Frustrating spins 1/2 on a 10-site fragment of the face-centred cubic lattice

All 10 sites have spin s = 1/2. H = Σ J Sᵢ·Sⱼ over 24 bonds:
J = 1 on 1–3, 1–6, 1–7, 2–4, 2–7, 2–8, 5–7, 5–9, 5–10
J = x on 1–2, 1–5, 2–5, 3–4, 3–6, 3–7, 4–7, 4–8, 6–7, 6–9, 7–8, 7–9, 7–10, 8–10, 9–10
As x rises from 0, bound the first point x* at which the ground state's total spin changes.

Bounds are rounded outwards (lower ones down, upper ones up), and the intercepts and slopes of the states' lines are rounded up. Percentages come from the printed bounds.

Write H = A + xB. For x ≤ 0, Lieb–Mattis applies to the sublattices {1,2,5} and {3,4,6…10}, of spins 3×1/2 = 3/2 and 7×1/2 = 7/2, so S = 2. Let E be the lowest energy with S = 2, and F that of the other 5 sectors. Certified diagonalization (<0.1 s) gives, at x = 0:
S | multiplets | energy ≥ | slope ⟨B⟩ ≤
0 | 42 | −3.118 | 0.114
1 | 90 | −3.469 | 1.460
2 | 75 | −3.635 | 2.912
3 | 35 | −1.991 | 3.317
4 | 9 | −0.251 | 2.917
5 | 1 | 2.249 | 3.751

Split B into solvable pieces, with S(…) summing spins:
  0.5 S(1,2,5)² ≥ 0.5×(1/2)×(3/2) = 0.375
  0.25 S₃·S(4,6) ≥ −0.25×(1/2)×(1 + 1) = −0.25; likewise S₄·S(3,8), S₆·S(3,9), S₈·S(4,10), S₉·S(6,10) and S₁₀·S(8,9)
  0.25 S(3,4,7)² ≥ 0.25×(1/2)×(3/2) = 0.1875; likewise S(6,7,9)² and S(7,8,10)²
  0.25 S(3,6,7)² ≥ 0.25×(1/2)×(3/2) = 0.1875; likewise S(4,7,8)² and S(7,9,10)²
Pairs in several pieces get their full J: 0.5 + 2×0.25 = 1 on 3–4, 3–6; 2×0.5 = 1 on 3–7 (and pairs equivalent by symmetry). Subtract the squares' s(s+1) terms, 6×0.75 = 4.5. So B ≥ 0.375 − 6×0.25 + 3×0.1875 + 3×0.1875 − 4.5 = −4.5. By Weyl, F ≥ −3.469 − 4.5x while E's state at x = 0 gives E ≤ −3.634 + 2.912x, so x* ≥ 0.165/7.412 ≥ 0.0222.

E and F are concave, so they lie above their chords and below their states' lines ⟨A⟩ + x⟨B⟩. The spin holds while one of E's lines is under F's chords, and has changed once one of F's lines is under E's chords. A coarse scan first finds the spin changed at x = 0.5, so start there.
x = 0.5: E ≥ −2.451 with line −3.268 + 1.636x, and F ≥ −3.624 (S = 0) with line −2.742 − 1.761x.
  −3.634 + 2.912x minus F's chord is −0.165 at 0 and 1.446 at 0.5, so x* ≥ 0.5×0.165/1.611 ≥ 0.051.
  S = 1's line from x = 0, −3.468 + 1.46x, minus E's chord is 0.167 at 0 and −0.287 at 0.5, so x* ≤ 0.5×0.167/0.454 ≤ 0.19.
x = 0.1: E ≥ −3.353 with line −3.626 + 2.74x, and F ≥ −3.335 (S = 1) with line −3.456 + 1.222x.
  [0, 0.1] is safe: at worst, at 0.1, −3.352 < −3.335.
  −3.626 + 2.74x minus F's chord is −0.017 at 0.1 and 1.368 at 0.5, so x* ≥ 0.1 + 0.4×0.017/1.385 ≥ 0.104.
  −3.456 + 1.222x minus E's chord is 0.0192 at 0.1 and −0.394 at 0.5, so x* ≤ 0.1 + 0.4×0.0192/0.4132 ≤ 0.119.
x = 0.125: E ≥ −3.2843 with line −3.6205 + 2.6905x, and F ≥ −3.3049 (S = 1) with line −3.4492 + 1.1558x.
  −3.626 + 2.74x minus F's chord is −0.017 at 0.1 and 0.0214 at 0.125, so x* ≥ 0.1 + 0.025×0.017/0.0384 ≥ 0.1110.
  −3.4492 + 1.1558x minus E's chord is 0.01938 at 0.1 and −0.020425 at 0.125, so x* ≤ 0.1 + 0.025×0.01938/0.039805 ≤ 0.1122.
x = 0.1116: E ≥ −3.3206 with line −3.6237 + 2.7169x, and F ≥ −3.3206 (S = 1) with line −3.4535 + 1.1915x.
  −3.6237 + 2.7169x minus F's chord is −0.01701 at 0.1 and 0.00010604 at 0.1116, so x* ≥ 0.1 + 0.0116×0.01701/0.01711604 ≥ 0.1115.
  −3.4535 + 1.1915x minus E's chord is 0.0000714 at 0.1116 and −0.0202625 at 0.125, so x* ≤ 0.1116 + 0.0134×0.0000714/0.0203339 ≤ 0.1117.

So 0.1115 ≤ x* ≤ 0.1117. The width is 0.18% of the lower end, and Weyl's bound reached 20% of that end. To first order in x, S = 1 would cross at (−3.469 + 3.635)/(2.912 − 1.46) ≈ 0.114. Classical spins start to cant near 0.0994. Further diagonalization finds a ground state with S = 1 at x = 0.112; S = 0 at x = 0.5, 1, 1.5, 2, 3, 5 and 10.